Which of these steps are valid? Checking proposed lower bounds for the ²S energy of S¹¹⁺

In S¹¹⁺, N = 5 electrons move around a fixed nucleus of charge Z = 16. In atomic units their nonrelativistic Hamiltonian is H = Σ h_i + Σ 1/r_ij, with h = −½∇² − Z/r and the second sum over the 10 pairs. We bound E, the lowest energy with total spin S = 1/2, orbital angular momentum L = 0 and even parity, in the continuum and not just in a basis set. H conserves those and the z components of S and L, so we fix them all. States and levels of H always mean those of this sector. Working is shown rounded, but the final bounds have been verified in interval arithmetic from the exact integrals. Bounds on E are rounded outwards, and other bounds may be too. Some working uses unrounded values, so its last digits may not match, and a number printed as zero may only be small.

Shells and pairs
The levels of h are −Z²/2n², which is −128 for the K shell (1s) and −32 for the L shell (2s and 2p). Call everything orthogonal to them external, or X. There h ≥ −Z²/18 = −14.22. The lowest occupation of the shells is K²L³, with a one-electron energy of −(11/8)Z² = −352. Its only ²S term comes from the configuration 1s² 2s 2p². Call it Φ. Here are the hydrogenic pair states, with the mean number of pairs that Φ has in each.
pair | number | ⟨r₁₂⟩ | ⟨1/r₁₂⟩
1s² ¹S | 1 | 0.1367 | 10.00
1s2s ¹S | 1/2 | 0.3857 | 3.709
1s2s ³S | 3/2 | 0.3913 | 3.007
1s2p ¹P° | 1 | 0.3193 | 4.158
1s2p ³P° | 3 | 0.3363 | 3.612
2s² ¹S | 0 | 0.5291 | 2.406
2s2p ¹P° | 1/2 | 0.4204 | 3.062
2s2p ³P° | 3/2 | 0.5566 | 2.125
2p² ¹S | 1 | 0.4270 | 3.469
2p² ³P | 0 | 0.4512 | 2.625
2p² ¹D | 0 | 0.4415 | 2.962
The pairs 2s² ¹S and 2p² ¹S have the same symmetry. The element between them is 0.1180 for r₁₂.

The upper bound
Summed over the pairs, the repulsion is 10.00 + (1/2)·3.709 + (3/2)·3.007 + 4.158 + 3·3.612 + (1/2)·3.062 + (3/2)·2.125 + 3.469 = 39.55, so the hydrogenic state has the energy −312.45. With Z − q in place of Z in its orbitals, it has −(11/8)(Z² − q²) + 2.472(Z − q). That is least at q = 0.899, and gives E ≤ −313.56. Hydrogenic orbitals with the separate charges 15.7 for 1s, 14.6 for 2s and 13.6 for 2p, made orthogonal in order of n, give E ≤ −314.42.

A valid lower bound to start from
Bazley's inequality says that 1/r₁₂ ≥ Π(Π r₁₂ Π)⁻¹Π for any projector Π on pair states. For each pair we may choose Π according to where the other electrons are, since that commutes with everything that acts on the pair. Take Π to project on the KK, KL or LL pair states, whichever makes the number of K electrons 2. The resulting Hamiltonian conserves the occupation of the shells. With two K electrons, each pair within the K and L shells keeps a repulsion of 1/⟨r₁₂⟩. The exception is 2s² ¹S with 2p² ¹S, whose 2 × 2 matrix has to be inverted. That gives them 2.014 and 2.496, with −0.5565 between them. All other pairs keep nothing.

Φ keeps a repulsion of 7.314 + (1/2)·2.593 + (3/2)·2.555 + 3.132 + 3·2.973 + (1/2)·2.379 + (3/2)·1.796 + 2.496 = 30.88, which gives an energy of −321.12. Each other occupation that occurs in the sector has a floor under its energy.
occupation | one-electron energy ≥ | lowest term | repulsion kept | floor
K²L²X | −334.22 | 1s² 2s² with 1s² 2p² ¹S | 19.46 | −314.76
K²LX² | −316.44 | 1s² 2s ²S | 12.44 | −304.00
Of the remaining occupations that symmetry doesn't rule out, K²X³ has the lowest floor, −291.35.
So −321.13 ≤ E ≤ −314.42. Here, as exercises, are some proposals for other steps that a proof might take. We set them knowing the answers, and any of them may be wrong on purpose. An operator inequality has to hold in every state, so one test function can refute it, but only an argument can confirm it.

Proposal 1
Remove the angles, with 1/r₁₂ ≥ 0.7/√(r₁² + r₂²).
Check: The mean of 1/r₁₂ over directions is 1/max(r₁, r₂), which has the sum 40.0 in Φ. But the inequality has to hold in every direction. With the electrons on opposite sides at the same radius r, it needs 1/2r ≥ 0.7/(√2 r). That is the worst case, since r₁₂ ≤ r₁ + r₂ ≤ √2 √(r₁² + r₂²). So the step is valid, but it keeps less than 0.7·40.0 = 28.0 in Φ.

Proposal 2
For the pair state ψ = 2s2p ¹P°, use 1/r₁₂ ≥ w|ψ⟩⟨ψ| with w = 1/√(⟨r₁²⟩ + ⟨r₂²⟩), from the orbitals' mean square radii.
Check: Here w = 1/√(0.1641 + 0.1172) = 1.89. The sharpest test is the function f = r₁₂ψ, for which the left side is ⟨f|1/r₁₂|f⟩ = ⟨r₁₂⟩ = 0.420 and the right side is w⟨r₁₂⟩² = 0.333. So the step is valid, and follows from Bazley's inequality, which keeps 1/0.4204 = 2.38.

Proposal 3
The same floors, taken over all terms, show that the ground-state energy of S¹²⁺ is at least −300.55. One more electron has h ≥ −128, and its repulsion is positive, so E ≥ −428.55.
Check: For each position of the last electron, the state is antisymmetric in the other four, so their bound applies. So the step is valid. But it forgets the Pauli principle between the last electron and the others, and puts it in the full K shell, which costs (3/8)Z² = 96.

Proposal 4
Let the pair state ψ = 1s2p ¹P° keep more, at the price of an attraction in every other pair state: 1/r₁₂ ≥ 3.91|ψ⟩⟨ψ| − κ(1 − |ψ⟩⟨ψ|), with κ = 10.
Check: This gives up 4.158 − 3.91 = 0.248 in ψ. Test it on f = [1 + c(r₁₂ − ⟨r₁₂⟩)]ψ, which keeps the electrons further apart and has ⟨ψ|f⟩ = 1. With u = ⟨r₁₂⟩⟨1/r₁₂⟩ − 1 = 0.327, its repulsion is ⟨1/r₁₂⟩ − 2cu + c²u⟨r₁₂⟩, and its weight outside ψ is c² times the variance of r₁₂, which is 0.0226. At the worst c, 0.990, we find that ψ must give up at least 0.327²/(0.327·0.319 + 10·0.0226) = 0.324. So the step is false. For a sufficient condition, the Schur complement shows that it is enough to give up 1/(1/Δ + κ/σ²), where Δ = ⟨1/r₁₂⟩ − 1/⟨r₁₂⟩ = 1.03 and σ² = 11.3 is the variance of 1/r₁₂. That comes to 0.538, so the step becomes valid with 3.61 in place of 3.91.

Proposal 5
Keep part of the repulsion in all the other pair states too. With ψ = 2s2p ³P°, V = 1/r₁₂ and Q = 1 − |ψ⟩⟨ψ|, use V ≥ 1.39|ψ⟩⟨ψ| + 0.5QVQ.
Check: Bazley's loss Δ = 2.125 − 1/0.5566 = 0.329 is a Schur complement: it is what the coupling QVψ costs when all of QVQ is there to resist it. With only 0.5 of QVQ left, the cost is Δ/0.5 = 0.657, and it is reached by f = [1 + c(r₁₂ − ⟨r₁₂⟩)]ψ with c = 1/(0.5⟨r₁₂⟩) = 3.59. So ψ can keep up to 1.468, and the step is valid.

Proposal 6
Give both ψ = 1s2s ³S and the excited pair ψ′ = 1s3s ³S some repulsion, with 1/r₁₂ ≥ 2.42|ψ⟩⟨ψ| + 0.84|ψ′⟩⟨ψ′|.
Check: The mean distances are 0.3913 and 0.8507, whose inverses are 2.56 and 1.18, so each term would be valid alone. But the two states have the same symmetry, and r₁₂ has an element of size 0.111 between them. The sum is valid exactly if the 2 × 2 matrix of r₁₂ is at most diag(1/2.42, 1/0.84). The diagonal margins are 0.0219 and 0.340, and their geometric mean, 0.0862, has to be at least that element. So the step is false. The second coefficient would have to come down to 1/(0.8507 + 0.111²/0.0219) = 0.707.

Proposal 7
Raise the floor under external d electrons. Count the d orbitals χ with radial part r² exp(−6.4r) along with the K and L shells. Then every d orbital orthogonal to all of these has ⟨h⟩ ≥ −8.1.
Check: χ has the weight 0.944 in 3d, at −14.22, and 0.032 in 4d, at −8.00. The combination of those two that is orthogonal to χ has ⟨h⟩ = −(0.032·14.22 + 0.944·8.00)/0.976 = −8.21. So the step is false. In the other direction, an orbital orthogonal to χ has a weight of at most 1 − 0.944 in 3d, and the rest is at −8.00 or above. So ⟨h⟩ ≥ −8.36 is valid.